Which cubic operators a lower bound can do without

Example 1: difluoramine, in 6-31G

Difluoramine (F₂HN, SMILES FNF, with its heavy atoms numbered from the left). Its nuclei are fixed at these points, in Å:
F1 0.028 0.277 −1.086
N −0.167 −0.546 0
F3 0.028 0.277 1.086
H 0.666 −1.163 0
We keep 20 electrons in 26 localized RHF/6-31G orbitals, and freeze 6 core electrons. Filled in Hartree–Fock: 1 = s(F1), 2 = p(F1), 3 = p′(F1), 4 = σ(F1–N), 5 = sp(N), 6 = σ(N–F3), 7 = σ(N–H), 8 = s(F3), 9 = p(F3), 10 = p′(F3). Empty: 11 = σ*(F1–N), 12 = σ*(N–F3), 13 = σ*(N–H). Outer (empty, and beyond the valence shells): 14–17 = s, px, py, pz on F1; 18–21 = s, px, py, pz on N; 22–25 = s, px, py, pz on F3; 26 = s on H.

H is the Hamiltonian in these orbitals, defined by its integrals rounded to doubles, and E₀ is its lowest singlet energy, in this finite basis and not the continuum. Energies are in millihartree, measured from the Hartree–Fock energy, rounded to −253.66133 hartree. Hartree–Fock means the solution that our iterations reach, which need not be the lowest. Bounds are proved, rounding errors included, and other numbers are only computed. The bounds are rounded outwards, and the windows between them come from the printed numbers. A solve can stop short of its optimum, usually by under 0.1 millihartree, so two solves of the same program can differ slightly.

A lower bound L comes from a semidefinite program that writes H − L as a sum of squares, plus terms that vanish at this electron number and spin. The P, Q and G conditions supply the squares O†O in which O is a sum of terms a_p a_q (P), of terms a†_p a†_q (Q), or of terms a†_p a_q and a constant (G). The T2′ condition supplies (C + u)†(C + u) + (C + v)(C + v)†, whose three-body parts cancel. Here C is a sum of cubic terms a†_p a_q a_r, and u and v are sums of single annihilators. We use the doublet part of T2′, in which C has spin ½ and is a sum of terms E_pq a_r, where E_pq = a†_p↑ a_q↑ + a†_p↓ a_q↓. The dual program minimizes the energy over one- and two-electron density matrices that give the vanishing terms a zero mean and no allowed square a negative one. No real state need have these relaxed density matrices. A square's mean is a quadratic form in its coefficients, so each condition says that this form's matrix has no negative eigenvalue. To write it, we normal-order the terms with respect to Hartree–Fock, and count distinct products of spin-orbital operators as orthonormal.

An upper bound comes from a trial state, for which we try two or more choices of orbitals and starting point, suggested by a rough solve with T2′, and keep the most promising. Apart from the bound, we compute the state's second-order perturbation correction, from a random sample of its terms if there are too many to sum.

A selected-CI trial state of about 1 million determinants in localized orbitals gives E₀ ≤ −373.1, and second-order perturbation theory would lower its energy by 4.2. P, Q and G give E₀ ≥ −456.7, so the window between the bounds is 83.6 wide.

The whole T2′ matrix has rows for 26³ = 17576 index triples pqr. It gives E₀ ≥ −379.8, a window of 6.7. We now shrink it. Each round tries removing each of several sets of triples, solves again, and keeps the removal that loses least per triple. We stop after 11 rounds, or sooner if we have lost 40% of the whole matrix's gain or have fewer than four candidates.

We sort the orbitals into classes: c = 4, 6, 11, 12 (most correlated, with an occupation in the trial state more than 0.04 from Hartree–Fock's); f = 1–3, 5, 7–10 (other filled); e = 13–26 (other empty). A pattern such as e†ce stands for the terms a†_p a_q a_r with p in e, one of q and r in c and the other in e.

Two measures of a set come from the present certificate, before any new solve. Its weight is its share of the squared coefficients of all the cubic terms. Its deletion cost is the mean that the squares would have at the relaxed density matrices, where they now vanish, if we just deleted those terms.

We consider the patterns with a class for every index. A round's candidates are those that hold between 5% and 60% of the remaining triples, counting as one any that would remove the same triples. We measure them all, or a random 50 if there are more. If there are more than eight, we try the five with the lowest ratio of deletion cost to (triples removed)^1.5, and three others at random.

Round 1, with 17576 triples. We try 8 of the 9 candidates.
set | triples | weight | deletion cost
c†fe | 896 | 2.8% | 1.0
f†ce | 896 | 0.7% | 22.7
f†fe | 1792 | 3.8% | 3.2
e†cf | 896 | 1.4% | 28.9
e†ce | 1568 | 20% | 10.1
e†ff | 896 | 1.6% | 95.7
e†fe | 3136 | 23% | 12.3
e†ee | 2744 | 6.1% | 2.2
Losses (here and below, from the unrounded bounds), smallest first: c†fe 0.56, e†ee 0.57, f†fe 0.71, e†fe 2.0, e†ce 2.3, f†ce 4.0, e†ff 5.3, e†cf 5.9.
We remove e†ee, which leaves E₀ ≥ −380.4, a window of 7.3.

Round 2, with 14832 triples. We try 8 of the 9 candidates.
set | triples | weight | deletion cost
c†fe | 896 | 2.4% | 0.64
c†ee | 784 | 0.2% | 2.4
f†fe | 1792 | 1.5% | 1.0
f†ee | 1568 | 0.4% | 22.6
e†cf | 896 | 1.4% | 28.8
e†ce | 1568 | 21% | 10.8
e†ff | 896 | 1.5% | 91.8
e†fe | 3136 | 30% | 16.5
Losses, smallest first: c†fe 0.55, f†fe 0.63, c†ee 0.83, f†ee 2.0, e†ce 3.0, e†fe 4.2, e†cf 7.4, e†ff 7.8.
We remove f†fe, which leaves E₀ ≥ −381.0, a window of 7.9.

Round 3, with 13040 triples.
set | triples | weight | deletion cost
c†fe | 896 | 2.4% | 0.76
c†ee | 784 | 0.1% | 1.7
f†ce | 896 | 0.4% | 21.0
f†ee | 1568 | 0.2% | 16.2
e†cf | 896 | 1.3% | 29.0
e†ce | 1568 | 18% | 10.9
e†ff | 896 | 1.3% | 93.0
e†fe | 3136 | 39% | 23.4
Losses, smallest first: c†fe 0.67, c†ee 0.87, f†ee 2.6, e†ce 3.2, f†ce 4.8, e†fe 6.8, e†cf 9.8, e†ff 10.4.
We remove c†fe, which leaves E₀ ≥ −381.7, a window of 8.6.

Round 4, with 12144 triples.
set | triples | weight | deletion cost
c†ee | 784 | 0.1% | 2.7
f†ce | 896 | 0.5% | 22.2
f†ee | 1568 | 0.2% | 17.2
e†cf | 896 | 1.3% | 29.5
e†ce | 1568 | 21% | 12.9
e†ff | 896 | 1.3% | 92.0
e†fe | 3136 | 39% | 24.2
Losses, smallest first: c†ee 1.1, f†ee 3.0, e†ce 4.2, f†ce 5.9, e†fe 6.9, e†cf 10.7, e†ff 11.7.
We remove c†ee, which leaves E₀ ≥ −382.8, a window of 9.7.

Round 5, with 11360 triples.
set | triples | weight | deletion cost
f†ce | 896 | 0.4% | 18.4
f†ee | 1568 | 0.1% | 7.5
e†cf | 896 | 1.3% | 31.5
e†ce | 1568 | 21% | 13.2
e†ff | 896 | 1.2% | 93.1
e†fe | 3136 | 42% | 29.4
Losses, smallest first: f†ee 2.5, e†ce 4.6, f†ce 5.6, e†fe 8.4, e†cf 12.9, e†ff 13.6.
We remove f†ee, which leaves E₀ ≥ −385.2, a window of 12.1.

Round 6, with 9792 triples.
set | triples | weight | deletion cost
f†cf | 512 | 17% | 19.4
f†ce | 896 | 0.4% | 16.3
f†ff | 512 | 8.3% | 8.6
e†cf | 896 | 1.3% | 33.0
e†ce | 1568 | 22% | 16.3
e†ff | 896 | 1.1% | 92.4
e†fe | 3136 | 41% | 33.3
Losses, smallest first: f†ff 4.0, f†cf 4.9, e†ce 5.1, f†ce 5.2, e†fe 11.1, e†cf 16.7, e†ff 18.3.
We remove e†ce, which leaves E₀ ≥ −390.3, a window of 17.2.

Round 7, with 8224 triples.
set | triples | weight | deletion cost
c†ce | 448 | 2.0% | 4.9
f†cf | 512 | 5.7% | 3.8
f†ce | 896 | 0.4% | 11.5
f†ff | 512 | 14% | 10.3
e†cf | 896 | 1.7% | 29.2
e†ff | 896 | 1.5% | 92.1
e†fe | 3136 | 65% | 39.7
Losses, smallest first: c†ce 4.2, f†cf 4.4, f†ff 4.6, f†ce 5.8, e†fe 16.0, e†cf 19.3, e†ff 20.5.
We remove e†fe, which leaves E₀ ≥ −406.3, a window of 33.2.

Round 8, with 5088 triples.
set | triples | weight | deletion cost
c†cf | 256 | 8.6% | 23.6
c†ce | 448 | 16% | 6.9
c†ff | 256 | 2.8% | 12.1
f†cf | 512 | 14% | 2.7
f†ce | 896 | 2.1% | 8.4
f†ff | 512 | 27% | 5.5
e†cf | 896 | 5.7% | 30.6
e†ff | 896 | 6.6% | 88.8
Losses, smallest first: f†ce 4.1, f†cf 4.6, c†ce 5.4, f†ff 5.5, c†ff 10.8, c†cf 16.4, e†cf 22.7, e†ff 27.3.
We remove f†ce, which leaves E₀ ≥ −410.4, a window of 37.3.

Round 9, with 4192 triples.
set | triples | weight | deletion cost
c†cf | 256 | 9.1% | 26.6
c†ce | 448 | 11% | 5.0
c†ff | 256 | 3.5% | 12.2
f†cf | 512 | 13% | 2.9
f†ff | 512 | 24% | 5.6
e†cc | 224 | 3.8% | 4.6
e†cf | 896 | 6.0% | 34.2
e†ff | 896 | 6.0% | 87.3
Losses, smallest first: c†ce 4.1, f†cf 4.5, f†ff 5.4, e†cc 7.3, c†ff 12.2, c†cf 19.0, e†cf 24.9, e†ff 28.9.
We remove f†cf, which leaves E₀ ≥ −414.9, a window of 41.8.

Of the 76.9 that the whole matrix gains over P, Q and G, 69% of the triples keep 98%, 56% of the triples keep 93% and 21% of the triples keep 54%.

Example 2: chloramine with its N–H4 bond stretched to 1.95 Å, in 6-31G

The definitions and methods carry over from above, with every symbol now referring to this example.

Chloramine (ClH₂N, SMILES NCl), with its N–H4 bond stretched from 1.02 to 1.95 Å. Its nuclei are fixed at these points, in Å:
N 0.146 −0.054 −1.101
Cl 0.004 −0.023 0.641
H3 −0.423 −0.833 −1.425
H4 −0.662 1.595 −1.756
We keep 14 electrons in 20 localized RHF/6-31G orbitals, and freeze 12 core electrons. Filled in Hartree–Fock: 1 = sp(N), 2 = σ(N–Cl), 3 = σ(N–H3), 4 = σ(N–H4), 5 = s(Cl), 6 = p(Cl), 7 = p′(Cl). Empty: 8 = σ*(N–Cl), 9 = σ*(N–H3), 10 = σ*(N–H4). Outer (empty, and beyond the valence shells): 11–14 = s, px, py, pz on N; 15–18 = s, px, py, pz on Cl; 19 = s on H3; 20 = s on H4.

Energies are in millihartree, measured from the Hartree–Fock energy, rounded to −514.81006 hartree.

A selected-CI trial state of about 500,000 determinants in natural orbitals gives E₀ ≤ −239.4, and second-order perturbation theory would lower its energy by 1.1. P, Q and G give E₀ ≥ −291.2, so the window between the bounds is 51.8 wide.

The whole T2′ matrix has rows for 20³ = 8000 index triples pqr. It gives E₀ ≥ −242.5, a window of 3.1. We now shrink it.

The sets are built from these groups of orbitals. A group's change in occupation is the sum of |occupation − Hartree–Fock occupation| over its orbitals.
group | orbitals | change in occupation in the trial state
sp(N) | 1 | 0.053
σ(N–Cl) | 2, 8 | 0.123
N–H bonds | 3, 4, 9, 10 | 0.700
filled(Cl) | 5–7 | 0.061
outer(N) | 11–14 | 0.030
outer(Cl) | 15–18 | 0.031
outer(H) | 19, 20 | 0.004

We consider the sets of triples with at least k indices in a union of up to k groups, for k = 1, 2 or 3.

Round 1, with 8000 triples. We try 8 of the 60 candidates.
set | triples | weight | deletion cost
(a) at least one index in outer(Cl) | 3904 | 25% | 32.5
(b) at least one index in outer(H) | 2168 | 20% | 4.1
(c) all three indices in outer(N) ∪ outer(Cl) | 512 | 1.8% | 0.26
(d) at least two indices in outer(N) ∪ outer(Cl) | 2816 | 35% | 16.0
(e) at least two indices in outer(N) ∪ outer(H) | 1728 | 28% | 7.2
(f) all three indices in sp(N) ∪ outer(N) ∪ outer(Cl) | 729 | 8.1% | 8.5
(g) all three indices in N–H bonds ∪ outer(Cl) ∪ outer(H) | 1000 | 24% | 75.8
(h) all three indices in outer(N) ∪ outer(Cl) ∪ outer(H) | 1000 | 3.3% | 0.42
Losses (here and below, from the unrounded bounds), smallest first: (c) 0.14, (h) 0.17, (e) 2.9, (f) 2.9, (b) 4.4, (d) 6.9, (g) 8.1, (a) 16.4.
We remove (h), which leaves E₀ ≥ −242.7, a window of 3.3.

Round 2, with 7000 triples. We try 8 of the 55 candidates.
set | triples | weight | deletion cost
(a) at least one index in outer(N) | 3120 | 26% | 32.4
(b) at least one index in outer(Cl) | 3120 | 25% | 32.4
(c) at least one index in outer(H) | 1680 | 18% | 4.3
(d) at least two indices in σ(N–Cl) ∪ outer(H) | 728 | 17% | 35.0
(e) at least two indices in filled(Cl) ∪ outer(N) | 1902 | 29% | 27.4
(f) at least two indices in outer(N) ∪ outer(Cl) | 1920 | 36% | 15.9
(g) all three indices in N–H bonds ∪ filled(Cl) ∪ outer(Cl) | 1267 | 31% | 97.2
(h) all three indices in filled(Cl) ∪ outer(N) ∪ outer(H) | 513 | 5.3% | 2.1
Losses, smallest first: (h) 1.0, (c) 4.5, (f) 6.8, (e) 11.1, (d) 12.2, (b) 16.4, (g) 16.4, (a) 23.4.
We remove (h), which leaves E₀ ≥ −243.7, a window of 4.3.

Round 3, with 6487 triples. We try 8 of the 53 candidates.
set | triples | weight | deletion cost
(a) at least one index in σ(N–Cl) | 2168 | 34% | 56.3
(b) at least one index in filled(Cl) | 2574 | 30% | 41.3
(c) at least one index in outer(N) | 2724 | 32% | 32.0
(d) at least one index in outer(Cl) | 3120 | 31% | 29.0
(e) at least one index in outer(H) | 1446 | 15% | 4.1
(f) at least two indices in sp(N) ∪ filled(Cl) | 643 | 17% | 29.7
(g) at least two indices in outer(N) ∪ outer(H) | 756 | 26% | 6.7
(h) at least two indices in outer(Cl) ∪ outer(H) | 1044 | 27% | 9.6
Losses, smallest first: (g) 3.1, (h) 4.1, (e) 4.5, (f) 7.2, (d) 16.7, (b) 21.1, (c) 22.8, (a) 32.7.
We remove (e), which leaves E₀ ≥ −248.2, a window of 8.8.

Round 4, with 5041 triples. We try 8 of the 44 candidates.
set | triples | weight | deletion cost
(a) at least one index in filled(Cl) | 2178 | 29% | 46.9
(b) at least one index in outer(N) | 2388 | 29% | 28.4
(c) at least one index in outer(Cl) | 2640 | 31% | 31.0
(d) at least two indices in sp(N) ∪ filled(Cl) | 601 | 23% | 42.5
(e) all three indices in N–H bonds ∪ filled(Cl) | 316 | 22% | 46.2
(f) all three indices in N–H bonds ∪ outer(N) | 448 | 26% | 47.1
(g) at least two indices in filled(Cl) ∪ outer(Cl) | 1569 | 44% | 30.7
(h) at least two indices in outer(N) ∪ outer(Cl) | 1776 | 45% | 17.9
Losses, smallest first: (h) 7.5, (d) 8.7, (e) 9.0, (f) 11.5, (g) 15.4, (c) 16.8, (b) 21.2, (a) 21.4.
We remove (h), which leaves E₀ ≥ −255.6, a window of 16.2.

Round 5, with 3265 triples. We try 8 of the 40 candidates.
set | triples | weight | deletion cost
(a) at least two indices in σ(N–Cl) | 200 | 11% | 21.6
(b) at least one index in σ(N–Cl) | 1352 | 35% | 46.3
(c) at least one index in filled(Cl) | 1746 | 47% | 36.0
(d) at least one index in outer(N) | 1092 | 22% | 25.4
(e) at least one index in outer(Cl) | 1200 | 36% | 22.6
(f) at least two indices in sp(N) ∪ outer(Cl) | 268 | 6.2% | 11.0
(g) at least two indices in filled(Cl) ∪ outer(N) | 801 | 28% | 20.8
(h) all three indices in sp(N) ∪ σ(N–Cl) ∪ N–H bonds | 343 | 28% | 74.3
Losses, smallest first: (f) 5.5, (g) 9.5, (e) 11.8, (a) 11.9, (d) 17.0, (c) 19.0, (h) 22.7, (b) 27.7.
We remove (e), which leaves E₀ ≥ −267.4, a window of 28.0.

Of the 48.7 that the whole matrix gains over P, Q and G, 81% of the triples keep 98%, 63% of the triples keep 88% and 26% of the triples keep 49%.

Example 3: chloramine, in 6-31G

The definitions and methods carry over from above, with every symbol now referring to this example.

Chloramine (ClH₂N, SMILES NCl). Its nuclei are fixed at these points, in Å:
N 1.114 0.127 0
Cl −0.629 −0.008 0
H3 1.444 −0.372 0.823
H4 1.444 −0.372 −0.823
We keep 14 electrons in 20 localized RHF/6-31G orbitals, and freeze 12 core electrons. Filled in Hartree–Fock: 1 = sp(N), 2 = σ(N–Cl), 3 = σ(N–H3), 4 = σ(N–H4), 5 = s(Cl), 6 = pz(Cl), 7 = p(Cl). Empty: 8 = σ*(N–Cl), 9 = σ*(N–H3), 10 = σ*(N–H4). Outer (empty, and beyond the valence shells): 11–14 = s, px, py, pz on N; 15–18 = s, px, py, pz on Cl; 19 = s on H3; 20 = s on H4.

Energies are in millihartree, measured from the Hartree–Fock energy, rounded to −514.99076 hartree.

A selected-CI trial state of about 1 million determinants in natural orbitals gives E₀ ≤ −176.0, and second-order perturbation theory would lower its energy by 0.21. P, Q and G give E₀ ≥ −219.0, so the window between the bounds is 43.0 wide.

The whole T2′ matrix has rows for 20³ = 8000 index triples pqr. It gives E₀ ≥ −177.3, a window of 1.3. We now shrink it.

The sets are built from these groups of orbitals. A group's change in occupation is the sum of |occupation − Hartree–Fock occupation| over its orbitals.
group | orbitals | change in occupation in the trial state
sp(N) | 1 | 0.025
σ(N–Cl) | 2, 8 | 0.108
N–H bonds | 3, 4, 9, 10 | 0.105
filled(Cl) | 5–7 | 0.038
outer(N) | 11–14 | 0.028
outer(Cl) | 15–18 | 0.032
outer(H) | 19, 20 | 0.004

We consider the sets of triples with at least k indices in a union of up to k groups, for k = 1, 2 or 3.

Round 1, with 8000 triples. We try 8 of the 60 candidates.
set | triples | weight | deletion cost
(a) at least one index in outer(H) | 2168 | 18% | 6.3
(b) at least two indices in sp(N) ∪ σ(N–Cl) | 486 | 12% | 47.2
(c) all three indices in N–H bonds ∪ outer(N) | 512 | 14% | 36.8
(d) all three indices in outer(N) ∪ outer(Cl) | 512 | 2.0% | 0.29
(e) at least two indices in outer(N) ∪ outer(H) | 1728 | 24% | 8.5
(f) all three indices in σ(N–Cl) ∪ N–H bonds ∪ outer(Cl) | 1000 | 26% | 60.4
(g) all three indices in filled(Cl) ∪ outer(N) ∪ outer(H) | 729 | 7.2% | 1.7
(h) all three indices in outer(N) ∪ outer(Cl) ∪ outer(H) | 1000 | 3.4% | 0.43
Losses (here and below, from the unrounded bounds), smallest first: (d) 0.11, (h) 0.13, (g) 0.68, (e) 2.8, (a) 5.7, (c) 8.5, (b) 13.3, (f) 14.6.
We remove (h), which leaves E₀ ≥ −177.5, a window of 1.5.

Round 2, with 7000 triples. We try 8 of the 55 candidates.
set | triples | weight | deletion cost
(a) at least one index in filled(Cl) | 3087 | 31% | 37.4
(b) at least one index in outer(N) | 3120 | 26% | 34.6
(c) at least one index in outer(Cl) | 3120 | 25% | 33.3
(d) at least one index in outer(H) | 1680 | 16% | 6.2
(e) at least two indices in N–H bonds ∪ outer(H) | 1624 | 33% | 53.5
(f) all three indices in σ(N–Cl) ∪ filled(Cl) ∪ outer(N) | 665 | 21% | 26.4
(g) all three indices in filled(Cl) ∪ outer(N) ∪ outer(H) | 513 | 5.7% | 1.3
(h) all three indices in filled(Cl) ∪ outer(Cl) ∪ outer(H) | 513 | 13% | 20.2
Losses, smallest first: (g) 0.93, (h) 4.9, (d) 5.9, (f) 8.3, (c) 14.2, (a) 17.5, (e) 19.1, (b) 20.1.
We remove (g), which leaves E₀ ≥ −178.4, a window of 2.4.

Round 3, with 6487 triples. We try 8 of the 53 candidates.
set | triples | weight | deletion cost
(a) at least one index in outer(N) | 2724 | 36% | 34.3
(b) at least one index in outer(Cl) | 3120 | 36% | 28.8
(c) at least one index in outer(H) | 1446 | 14% | 6.2
(d) at least two indices in σ(N–Cl) ∪ outer(Cl) | 1376 | 26% | 46.1
(e) all three indices in N–H bonds ∪ outer(Cl) | 448 | 9.0% | 31.6
(f) at least two indices in outer(N) ∪ outer(Cl) | 1776 | 43% | 16.8
(g) at least two indices in outer(Cl) ∪ outer(H) | 1044 | 25% | 11.4
(h) all three indices in sp(N) ∪ N–H bonds ∪ filled(Cl) | 485 | 13% | 39.2
Losses, smallest first: (g) 4.0, (f) 5.9, (c) 5.9, (e) 5.9, (h) 10.4, (b) 14.5, (d) 16.0, (a) 19.6.
We remove (f), which leaves E₀ ≥ −184.3, a window of 8.3.

Round 4, with 4711 triples. We try 8 of the 49 candidates.
set | triples | weight | deletion cost
(a) at least one index in filled(Cl) | 2142 | 39% | 30.2
(b) at least one index in outer(Cl) | 1680 | 34% | 23.0
(c) at least one index in outer(H) | 1446 | 23% | 5.4
(d) at least two indices in sp(N) ∪ outer(Cl) | 322 | 3.7% | 9.2
(e) at least two indices in filled(Cl) ∪ outer(N) | 801 | 25% | 18.8
(f) at least two indices in outer(N) ∪ outer(H) | 420 | 16% | 1.7
(g) at least two indices in outer(Cl) ∪ outer(H) | 564 | 9.4% | 1.1
(h) all three indices in sp(N) ∪ N–H bonds ∪ outer(H) | 335 | 20% | 38.4
Losses, smallest first: (g) 0.92, (f) 1.3, (d) 4.3, (c) 6.0, (e) 8.2, (b) 10.9, (h) 13.0, (a) 15.9.
We remove (g), which leaves E₀ ≥ −185.3, a window of 9.3.

Round 5, with 4147 triples. We try 8 of the 50 candidates.
set | triples | weight | deletion cost
(a) at least two indices in σ(N–Cl) | 224 | 10% | 22.9
(b) at least one index in filled(Cl) | 1998 | 43% | 30.3
(c) at least one index in outer(N) | 1428 | 29% | 26.8
(d) at least one index in outer(Cl) | 1200 | 35% | 22.9
(e) at least one index in outer(H) | 882 | 15% | 4.9
(f) at least two indices in outer(N) ∪ outer(H) | 336 | 7.5% | 0.55
(g) all three indices in σ(N–Cl) ∪ filled(Cl) ∪ outer(N) | 290 | 9.5% | 16.1
(h) all three indices in σ(N–Cl) ∪ filled(Cl) ∪ outer(Cl) | 398 | 38% | 36.9
Losses, smallest first: (f) 0.61, (e) 5.1, (g) 7.9, (a) 10.6, (d) 10.8, (h) 11.4, (b) 16.0, (c) 16.1.
We remove (f), which leaves E₀ ≥ −185.9, a window of 9.9.

Round 6, with 3811 triples. We try 8 of the 49 candidates.
set | triples | weight | deletion cost
(a) at least one index in σ(N–Cl) | 1568 | 35% | 44.4
(b) at least one index in filled(Cl) | 1998 | 48% | 30.3
(c) at least one index in outer(Cl) | 1200 | 39% | 22.9
(d) at least one index in outer(H) | 546 | 5.9% | 4.7
(e) at least two indices in sp(N) ∪ outer(Cl) | 274 | 4.7% | 9.3
(f) at least two indices in N–H bonds ∪ filled(Cl) | 2065 | 64% | 62.8
(g) all three indices in σ(N–Cl) ∪ N–H bonds ∪ filled(Cl) | 702 | 26% | 50.7
(h) all three indices in σ(N–Cl) ∪ filled(Cl) ∪ outer(H) | 194 | 8.1% | 14.8
Losses, smallest first: (d) 4.5, (e) 4.6, (h) 6.1, (c) 10.8, (b) 16.1, (g) 21.0, (a) 25.4, (f) 28.1.
We remove (b), which leaves E₀ ≥ −201.9, a window of 25.9.

Of the 41.7 that the whole matrix gains over P, Q and G, 81% of the triples keep 97% and 23% of the triples keep 41%.